A lower bound worked in full for CCl, (3e, 4o)

The bond length is set to 1.66 Å. H is the Coulomb Hamiltonian of 3 electrons in the 4 natural orbitals of a ²B₂ CASSCF/cc-pVDZ solution, with 10 inner orbitals (6 a₁, 2 b₁, 2 b₂) kept full.

Orbitals (C2v labels; main atomic weights; outer means beyond the valence shells):
1 (a₁): σ; Cl 3p 64%, C 2p 30%
2 (b₂): C 2pπ
3 (a₁): σ*; C 2p 41%, Cl 3p 33%
4 (b₁): outer Cl dπ

With E_pq = Σ_σ a†_pσ a_qσ, and leaving out the constant energy of the nuclei and inner orbitals, H = Σ h_pq E_pq + ½ Σ (pq|rs)(E_pq E_rs − δ_qr E_ps). The integrals below, rounded to whole millihartrees (mEh), define this finite model, whose lower bounds say nothing about the continuum. Those not related to them by permutation symmetry are zero.
h₁₁ = −1658, h₂₂ = −1198, h₃₃ = −997, h₄₄ = −706, h₁₃ = −128
(11|11) = 560, (22|22) = 547, (33|33) = 587, (44|44) = 500, (11|22) = 410, (11|33) = 547, (11|44) = 497, (22|33) = 467, (22|44) = 373, (33|44) = 486
(12|12) = 20, (13|13) = 143, (14|14) = 75, (23|23) = 24, (24|24) = 9, (34|34) = 29
(11|13) = 24, (12|23) = 18, (13|22) = 118, (13|33) = 72, (13|44) = −4, (14|34) = −4

Enclose its lowest doublet energy E by a trial state and a certificate short enough to check.

Energy bounds are rounded outwards (lower ones down, upper ones up), and floors on eigenvalues and the certificate's constant are rounded down. Gaps come from the printed energies.

The determinant Φ with occupations |2100⟩ has E₀ = 2h₁₁ + h₂₂ + (11|11) + 2(11|22) − (12|12) = −3154. These orthogonal functions have its spin:
E₃₁²Φ/2, with coupling to Φ (13|13) = 143, lies −2h₁₁ + 2h₃₃ − (11|11) + (33|33) − 2(11|22) + 2(22|33) + (12|12) − (23|23) = 1459 above it
E₄₁²Φ/2, with coupling to Φ (14|14) = 75, lies −2h₁₁ + 2h₄₄ − (11|11) + (44|44) − 2(11|22) + 2(22|44) + (12|12) − (24|24) = 1781 above it
E₂₁E₃₂Φ, with squared norm 2 and coupling to Φ −h₁₃ − (11|13) + 2(12|23) − (13|22) = 22
On Φ and these, H − E₀ has the lower triangle [0; 143, 1459; 75, 29, 1781; 22, −80, 4, 1323]. The coefficients 1, −0.1, −0.04, −0.02 give E ≤ −3154 − 17.5928/1.0124 ≤ −3171.37. Full CI, which is numerically exact, gives E ≤ −3171.685, so the correlation energy E₀ − E is 17.685 mEh.

On 3 electrons, H is a sum over pairs of K = (h + h′)/2 + v, where h and h′ act on the pair's two electrons and v is their repulsion. A doublet has on average 1.5 singlet and 1.5 triplet pairs. Each costs at least K's lowest eigenvalue for its spin (the D condition). The normalized pair 11 has 2×(−1658)/2 + 560 = −1098.0, and 12 has (−1658 − 1198)/2 + 410 ± 20. Here are K's blocks, as rounded lower triangles, each with a floor on its eigenvalues that was proved by exact elimination.
Singlet 11, 13, 22, 33, 44: [−1098.0; −56.6, −637.5; 20.0, 25.5, −651.0; 143.0, 11.3, 24.0, −410.0; 75.0, −5.7, 9.0, 29.0, −206.0] ≥ −1138.7
Singlet 12, 23: [−998.0; 72.0, −606.5] ≥ −1010.9
Singlet 14, 34: [−610.0; −72.0, −336.5] ≥ −627.8
Singlet 24: −570.0
Triplet 12, 23: [−1038.0; −36.0, −654.5] ≥ −1041.4
Triplet 13: −923.5
Triplet 14, 34: [−760.0; −64.0, −394.5] ≥ −770.9
Triplet 24: −588.0
So E ≥ −1.5×1138.7 − 1.5×1041.4 ≥ −3270.2, a gap of 557% of the correlation energy.

Holes give the Q condition. The full shell has the Fock elements F₁₁ = −1658 + 560 + 2×410 − 20 + 2×547 − 143 + 2×497 − 75 = 1572, F₂₂ = −1198 + 547 + 2×410 − 20 + 2×467 − 24 + 2×373 − 9 = 1796, F₃₃ = −997 + 587 + 2×547 − 143 + 2×467 − 24 + 2×486 − 29 = 2394, F₄₄ = −706 + 500 + 2×497 − 75 + 2×373 − 9 + 2×486 − 29 = 2393 and F₁₃ = 182, and the energy tr(h + F) = 3596. Its 5 holes have −F for h and the same repulsion, and form 4 singlet and 6 triplet pairs.
Singlet 11, 13, 22, 33, 44: [−226.0; −30.4, −301.5; 20.0, 25.5, −351.0; 143.0, 37.5, 24.0, −610.0; 75.0, −5.7, 9.0, 29.0, −696.5] ≥ −709.2
Singlet 12, 23: [−412.0; 90.5, −556.5] ≥ −600.1
Singlet 14, 34: [−419.3; −53.5, −681.8] ≥ −692.3
Singlet 24: at least −665.3
Triplet 12, 23: [−452.0; −54.5, −604.5] ≥ −622.0
Triplet 13: −587.5
Triplet 14, 34: [−569.3; −45.5, −739.8] ≥ −751.2
Triplet 24: at least −683.3
So E ≥ 3596 − 4×709.2 − 6×751.2 = −3748.0, a gap of 3259%.

Subtracting squares first does better. Let γ_pq = ⟨E_pq⟩ and Γ_pq,rs = Σ_στ ⟨a†_pσ a†_qτ a_sτ a_rσ⟩ = Γ_qp,sr = Γ_rs,pq in a real state, so that ⟨H⟩ = Σ h_pq γ_pq + ½ Σ (pr|qs) Γ_pq,rs. ‖B‖² is ⟨B†B⟩ summed over any spin components, P†_pq = a†_p↑a†_q↓ + a†_q↑a†_p↓ (one term if p = q), and σ_pq = a†_p σ a_q with Pauli's matrices.
s₁ = ‖σ₁₃ + 0.29σ₁₁ − 0.1σ₃₁ − 0.06σ₂₂‖² = 0.2823γ₁₁ + 0.0108γ₂₂ + 3γ₃₃ + 1.74γ₁₃ − 0.2523Γ₁₁,₁₁ + 0.0348Γ₁₂,₁₂ + 0.0696Γ₁₂,₂₁ − 2.02Γ₁₃,₁₃ − 1.01Γ₁₃,₃₁ − 0.0108Γ₂₂,₂₂ − 1.566Γ₁₁,₁₃ + 0.6Γ₁₁,₃₃ + 0.216Γ₁₂,₂₃ + 0.108Γ₁₂,₃₂
s₂ = ‖σ₁₁ − 0.29σ₁₃ + 0.03σ₃₁ + 0.01σ₂₂‖² = 3.0027γ₁₁ + 0.0003γ₂₂ + 0.2523γ₃₃ − 1.74γ₁₃ − 3Γ₁₁,₁₁ − 0.02Γ₁₂,₁₂ − 0.04Γ₁₂,₂₁ − 0.17Γ₁₃,₁₃ − 0.085Γ₁₃,₃₁ − 0.0003Γ₂₂,₂₂ + 1.56Γ₁₁,₁₃ + 0.0522Γ₁₁,₃₃ + 0.0104Γ₁₂,₂₃ + 0.0052Γ₁₂,₃₂
s₃ = ‖P†₁₁ + 0.1P†₃₃ + 0.04P†₂₂ + 0.04P†₄₄‖² = 1.0132 − γ₁₁ − 0.0016γ₂₂ − 0.01γ₃₃ − 0.0016γ₄₄ + 0.5Γ₁₁,₁₁ + 0.0008Γ₂₂,₂₂ + 0.005Γ₃₃,₃₃ + 0.0008Γ₄₄,₄₄ + 0.04Γ₁₁,₂₂ + 0.1Γ₁₁,₃₃ + 0.04Γ₁₁,₄₄ + 0.004Γ₂₂,₃₃ + 0.0016Γ₂₂,₄₄ + 0.004Γ₃₃,₄₄
s₄ = ‖σ₄₄ − 0.37σ₃₃‖² = 0.4107γ₃₃ + 3γ₄₄ − 0.4107Γ₃₃,₃₃ + 0.74Γ₃₄,₃₄ + 1.48Γ₃₄,₄₃ − 3Γ₄₄,₄₄
s₅ = ‖σ₁₄ + 0.65σ₃₄ + 0.2σ₄₃ − 0.04σ₄₁‖² = 0.0048γ₁₁ + 0.12γ₃₃ + 4.2675γ₄₄ − 0.048γ₁₃ − 2.0032Γ₁₄,₁₄ − 1.0016Γ₁₄,₄₁ − 0.925Γ₃₄,₃₄ − 0.4625Γ₃₄,₄₃ + 0.24Γ₁₁,₄₄ − 1.044Γ₁₃,₄₄ − 2.568Γ₁₄,₃₄ − 1.284Γ₁₄,₄₃ − 0.78Γ₃₃,₄₄
s₆ = ‖σ₃₃ + 0.37σ₄₄‖² = 3γ₃₃ + 0.4107γ₄₄ − 3Γ₃₃,₃₃ − 0.74Γ₃₄,₃₄ − 1.48Γ₃₄,₄₃ − 0.4107Γ₄₄,₄₄

In ⟨H⟩ − 152.9s₁ − 46.1s₂ − 347s₃ − 57.1s₄ − 127s₅ − 10s₆, these coefficients change:
constant: −1.0132×347 ≥ −351.59
γ₁₁: −1658 − 0.2823×152.9 − 3.0027×46.1 + 347 − 0.0048×127 ≈ −1493.2
γ₂₂: −1198 − 0.0108×152.9 − 0.0003×46.1 + 0.0016×347 ≈ −1199.11
γ₃₃: −997 − 3×152.9 − 0.2523×46.1 + 0.01×347 − 0.4107×57.1 − 0.12×127 − 3×10 ≈ −1532.55
γ₄₄: −706 + 0.0016×347 − 3×57.1 − 4.2675×127 − 0.4107×10 ≈ −1422.82
γ₁₃: −256 − 1.74×152.9 + 1.74×46.1 + 0.048×127 ≈ −435.74
Γ₁₁,₁₁: 280 + 0.2523×152.9 + 3×46.1 − 0.5×347 ≈ 283.38
Γ₁₂,₁₂: 410 − 0.0348×152.9 + 0.02×46.1 ≈ 405.6
Γ₁₂,₂₁: 20 − 0.0696×152.9 + 0.04×46.1 ≈ 11.2
Γ₁₃,₁₃: 547 + 2.02×152.9 + 0.17×46.1 ≈ 863.7
Γ₁₃,₃₁: 143 + 1.01×152.9 + 0.085×46.1 ≈ 301.35
Γ₁₄,₁₄: 497 + 2.0032×127 ≈ 751.41
Γ₁₄,₄₁: 75 + 1.0016×127 ≈ 202.2
Γ₂₂,₂₂: 273.5 + 0.0108×152.9 + 0.0003×46.1 − 0.0008×347 ≈ 274.89
Γ₃₃,₃₃: 293.5 − 0.005×347 + 0.4107×57.1 + 3×10 ≈ 345.22
Γ₃₄,₃₄: 486 − 0.74×57.1 + 0.925×127 + 0.74×10 ≈ 568.62
Γ₃₄,₄₃: 29 − 1.48×57.1 + 0.4625×127 + 1.48×10 ≈ 18.03
Γ₄₄,₄₄: 250 − 0.0008×347 + 3×57.1 + 0.4107×10 ≈ 425.13
Γ₁₁,₁₃: 48 + 1.566×152.9 − 1.56×46.1 ≈ 215.53
Γ₁₁,₂₂: 20 − 0.04×347 = 6.12
Γ₁₁,₃₃: 143 − 0.6×152.9 − 0.0522×46.1 − 0.1×347 ≈ 14.15
Γ₁₁,₄₄: 75 − 0.04×347 − 0.24×127 = 30.64
Γ₁₂,₂₃: 36 − 0.216×152.9 − 0.0104×46.1 ≈ 2.49
Γ₁₂,₃₂: 236 − 0.108×152.9 − 0.0052×46.1 ≈ 219.25
Γ₁₃,₄₄: −8 + 1.044×127 ≈ 124.59
Γ₁₄,₃₄: −8 + 2.568×127 ≈ 318.14
Γ₁₄,₄₃: −8 + 1.284×127 ≈ 155.07
Γ₂₂,₃₃: 24 − 0.004×347 ≈ 22.61
Γ₂₂,₄₄: 9 − 0.0016×347 ≈ 8.44
Γ₃₃,₄₄: 29 − 0.004×347 + 0.78×127 ≈ 126.67
Sharing each, unrounded, among its equal moments gives new integrals, and a new K.
Singlet 11, 13, 22, 33, 44: [−926.44; −1.66, −347.83; 6.12, 25.46, −649.33; 14.15, −52.23, 22.61, −842.12; 30.64, 88.10, 8.44, 126.67, −572.57] ≥ −929.42
Singlet 12, 23: [−929.35; 1.94, −874.83] ≥ −929.42
Singlet 14, 34: [−504.40; 127.67, −891.04] ≥ −929.40
Singlet 24: at least −928.97
Triplet 12, 23: [−951.75; 0.56, −922.83] ≥ −951.77
Triplet 13: at least −950.53
Triplet 14, 34: [−908.81; −27.40, −927.10] ≥ −946.85
Triplet 24: at least −946.97
So E ≥ −351.59 − 1.5×929.42 − 1.5×951.77 ≥ −3173.38, a gap of 9.6%, and with the short trial state −3173.38 ≤ E ≤ −3171.37.

What each square buys, with the weights optimized afresh each time:
square | E ≥ with those up to it | E ≥ with all but it
s₁ | −3213.1 | −3221.8
s₂ | −3186.6 | −3204.7
s₃ | −3175.4 | −3179.5
s₄ | −3174.2 | −3174.8
s₅ | −3173.5 | −3174.1
s₆ | −3173.4 | −3173.5

A semidefinite program over all squares of aa, a†a† and a†a (DQG) certifies −3172.363 (a gap of 3.8%, in 0.04 s). Adding T1 and T2′, the sums of two squares of cubic operators whose three-electron terms cancel, gives −3171.686 (exact but for rounding).